A waveguide of width 5 with two bulges

x | 0 | 4 | 10 | 12 | 18
ceiling | 5 | 8 | 5 | 7 | 5
floor | 0 | 0 | 0 | 0 | 0

Two hard walls run straight between these heights, and level beyond them. Bound the eigenvalues λₙ of −∇² below the continuum.

Bounds are rounded outwards (lower ones down, upper ones up), and all levels with the potential V are rounded down. Gaps and percentages come from the printed numbers.

The continuum's edge is π²/25 = 0.3947842. A cross-section of width w costs at least V = π²/w², so the lowest level of −f″ + Vf is a lower bound. Trial states f(x) times the local transverse ground state instead see W = V + (π²(a² + ab + b²)/3 + (a − b)²/4)/w², where a and b are the floor's and ceiling's slopes. So every level of −f″ + Wf is an upper bound (Born–Huang).

x | w | a, b | Ww²
0 to 4 | 5 to 8 | 0, 3/4 | 19π²/16 + 9/64 = 11.86
4 to 10 | 8 to 5 | 0, −1/2 | 13π²/12 + 1/16 = 10.75
10 to 12 | 5 to 7 | 0, 1 | 4π²/3 + 1/4 = 13.41
12 to 18 | 7 to 5 | 0, −1/3 | 28π²/27 + 1/36 = 10.26

At the energy edge − κ², the solution that decays on the left starts with f′/f = κ. By Sturm, a level lies lower exactly if f has a node or ends with f′/f < −κ. In unit steps, integrate with each step's least V at κ = 0.4, and with its largest W at κ = 0.28. The integration carries unrounded values.

to x | w there | least V | f′/f | largest W | f′/f
1 | 23/4 | 0.299 | 0.332 | 0.474 | 0.340
2 | 13/2 | 0.234 | 0.248 | 0.359 | 0.286
3 | 29/4 | 0.188 | 0.160 | 0.281 | 0.194
4 | 8 | 0.154 | 0.066 | 0.226 | 0.083
5 | 15/2 | 0.154 | −0.015 | 0.191 | −0.043
6 | 7 | 0.175 | −0.077 | 0.219 | −0.150
7 | 13/2 | 0.201 | −0.120 | 0.255 | −0.252
8 | 6 | 0.234 | −0.138 | 0.299 | −0.362
9 | 11/2 | 0.274 | −0.115 | 0.356 | −0.503
10 | 5 | 0.326 | −0.029 | 0.430 | −0.763
11 | 6 | 0.274 | 0.010 | 0.536 | −1.931
12 | 7 | 0.201 | −0.023 | 0.372 | node
13 | 20/3 | 0.201 | −0.058 | 0.231 | –
14 | 19/3 | 0.222 | −0.076 | 0.256 | –
15 | 6 | 0.246 | −0.070 | 0.285 | –
16 | 17/3 | 0.274 | −0.033 | 0.320 | –
17 | 16/3 | 0.307 | 0.039 | 0.361 | –
18 | 5 | 0.347 | 0.142 | 0.411 | –

The first ends above −0.4 with no node, so no level is below 0.2347. The second has a node, so λ₁ ≤ 0.3164. These and finer steps give these levels, where with V only the first is a bound:

step | levels with V | with W
1 | 0.2381, 0.3035, 0.394557 | 0.3102, 0.3680
1/4 | 0.2516, 0.3171 | 0.2916, 0.3521
1/32 | 0.2559, 0.3214 | 0.2866, 0.3476

Cutting off a lead 1.5 widths down with a Robin wall of coefficient κ leaves a tail that costs at least its threshold minus κ². So λₙ is at least the smaller of that and the cut region's n-th level, which finite elements bound by Lehmann–Goerisch. The same functions, with tails that decay at the rate κ, give upper bounds. Binding is the edge minus the upper bound.

n | κ | lower | upper | binding/edge | gap/binding
1 | 0.3466 | 0.274622 | 0.274623 | 30.4% | 0.00083%
2 | 0.2411 | 0.336622 | 0.336623 | 14.7% | 0.0017%

Neumann cuts at x = 0 and 18 leave level 3 at or above 0.4374, so exactly two levels lie below the edge. Of the binding energies of the first two, in steps of 1/32, V gives 116% and 126%, and W gives 90% and 81%.